The low levels of an electron and 4 charges in a centred triangle

Centre 1 (charge 6) is at (0,0,0); centres 2–4 (charge −0.25) are at height z = 0, 3 from the z axis, at azimuths 0°, 120° and 240°. They are held fixed. An electron in ℝ³, at distances r₁, …, r₄ from them, has H = −½Δ − 6/r₁ + 0.25/r₂ + 0.25/r₃ + 0.25/r₄ in atomic units. Which levels lie below −1.28, and in what order?

Bounds are rounded outwards (lower ones down, upper ones up). Gaps come from the printed bounds.

The point group D₃h makes the sites within {2–4} equivalent. Its 6 symmetry sectors are named here by a function that belongs to each, about the centroid, (s) being the invariant one and φ the azimuth; (x,y) and (xz) are 2-fold. The second level of (s) is called 2(s). One s orbital on each of the 4 sites spans 2×(s) and (x,y), and the 12 p orbitals span (s), 3×(x,y), 2×(z), (xz) and (sin 3φ).

Charge 6 alone has shells at −18, −9/2 and −2, and the others add 0.250 at its site. First-order perturbation theory within each shell is uncertified, and its states, described in brackets, needn't resemble the true ones. Matched to each sector's levels by rank, it puts 1(s) (1s) near −17.75, 1(z) (2p) near −4.255, 2(s) (2s) near −4.250, 1(x,y) (2p) near −4.248, 3(s) (mostly 3d) near −1.779, 2(z) (3p) near −1.778, 1(xz) (3d) near −1.761, 2(x,y) (mostly 3p) near −1.757, 4(s) (mostly 3s) near −1.735 and 3(x,y) (mostly 3d) near −1.722.

By Birman–Schwinger, the levels below −(1.6)²/2 are as many as the eigenvalues above 1.6 of Σ ZᵢPᵢₙ/n, where Zᵢ is site i's charge and Pᵢₙ projects on its shell n of Sturmians (hydrogen orbitals with exponent 1.6) in the inner product of −½Δ + 1.28. Past shell N, 0 ≤ 1/n ≤ 1/(N+1). The count is largest with 1/(N+1) for the charge 6 and 0 for the negative ones, and smallest the other way round. The larger count is finite once 6/(N+1) < 1.6, from N = 3 on. Interval arithmetic gives these numbers of levels in each sector, and of states in all:
N | (s) | (x,y) | (z) | (xz) | others | states | time
2 | ≥2 | ≥1 | ≥1 | ≥0 | ≥0 | ≥5 | 20 ms
3 | 4 | 3 | 2 | 1 | 0 | 14 | 30 ms
So exactly 14 states, not counting spin, lie below −1.28.

Moving the exponent from 1.6 until a count changes encloses each level E.
level | N=4 (0.2 s) | N=8 (0.5 s) | N=13 (4.5 s) | functions | last gap/(−E)
1(s) | [−18.01, −17.11] | [−18.0, −17.5] | [−17.89, −17.65] | 354 | 1%
2(s) | [−4.46, −4.04] | [−4.30, −4.16] | [−4.286, −4.208] | 354 | 2%
3(s) | [−1.96, −1.69] | [−1.811, −1.759] | [−1.789, −1.769] | 354 | 1%
4(s) | [−1.87, −1.63] | [−1.766, −1.703] | [−1.748, −1.721] | 354 | 2%
1(x,y) | [−4.48, −4.05] | [−4.36, −4.20] | [−4.277, −4.236] | 605 | 1%
2(x,y) | [−1.90, −1.66] | [−1.803, −1.737] | [−1.776, −1.751] | 605 | 1%
3(x,y) | [−1.87, −1.62] | [−1.769, −1.698] | [−1.737, −1.717] | 605 | 1%
1(z) | [−4.50, −4.05] | [−4.36, −4.21] | [−4.284, −4.243] | 286 | 1%
2(z) | [−1.90, −1.67] | [−1.825, −1.745] | [−1.801, −1.767] | 286 | 2%
1(xz) | [−1.94, −1.68] | [−1.802, −1.751] | [−1.7683, −1.7597] | 484 | 0.5%
Of 35 pairs of levels in different sectors, these columns order 19, 19 and 26. N = 13 proves 1(s) < (2(s), 1(z), 1(x,y), not fully ordered) < (2(z), 3(s), 2(x,y), 1(xz), not fully ordered) < (4(s), 3(x,y), overlapping).

The counts are also what Lehmann's method needs. If (H−λ)(H+1.28) is negative on the span of m independent trial functions of a sector, the top m of its counted levels lie above λ. With Ritz's upper bounds, even-tempered s, p, d and f Gaussians of that symmetry give
1(s) in [−17.75070, −17.74997], 2(s) in [−4.25082, −4.24996], 3(s) in [−1.7812, −1.7792] and 4(s) in [−1.7403, −1.7380] (122 functions, 7.4 s);
1(x,y) in [−4.24804, −4.24764], 2(x,y) in [−1.7598, −1.7577] and 3(x,y) in [−1.7260, −1.7239] (135 functions, 15 s);
1(z) in [−4.25502, −4.25455] and 2(z) in [−1.7811, −1.7780] (51 functions, 4.1 s);
1(xz) in [−1.7634, −1.7613] (58 functions, 7.7 s).
Taking the better of each pair of bounds, 1(s) < 1(z) < 2(s) < 1(x,y) < (3(s), 2(z), overlapping) < 1(xz) < 2(x,y) < 4(s) < 3(x,y).

The first excitation, to 1(z), costs between 13.4 and 13.5. Among the pairs of levels in different sectors that the first-order estimate orders, these bounds confirm 34 and reverse none.

With all lengths times 1.5, N = 13 gives 1(s) in [−18.00, −17.67], 1(z) in [−4.393, −4.309], 2(s) in [−4.361, −4.279], 1(x,y) in [−4.391, −4.306], 3(s) in [−1.859, −1.833], 2(z) in [−1.871, −1.821], 1(xz) in [−1.855, −1.830], 2(x,y) in [−1.860, −1.824], 4(s) in [−1.841, −1.803] and 3(x,y) in [−1.848, −1.807]. These enclosures don't show that any pair changes order.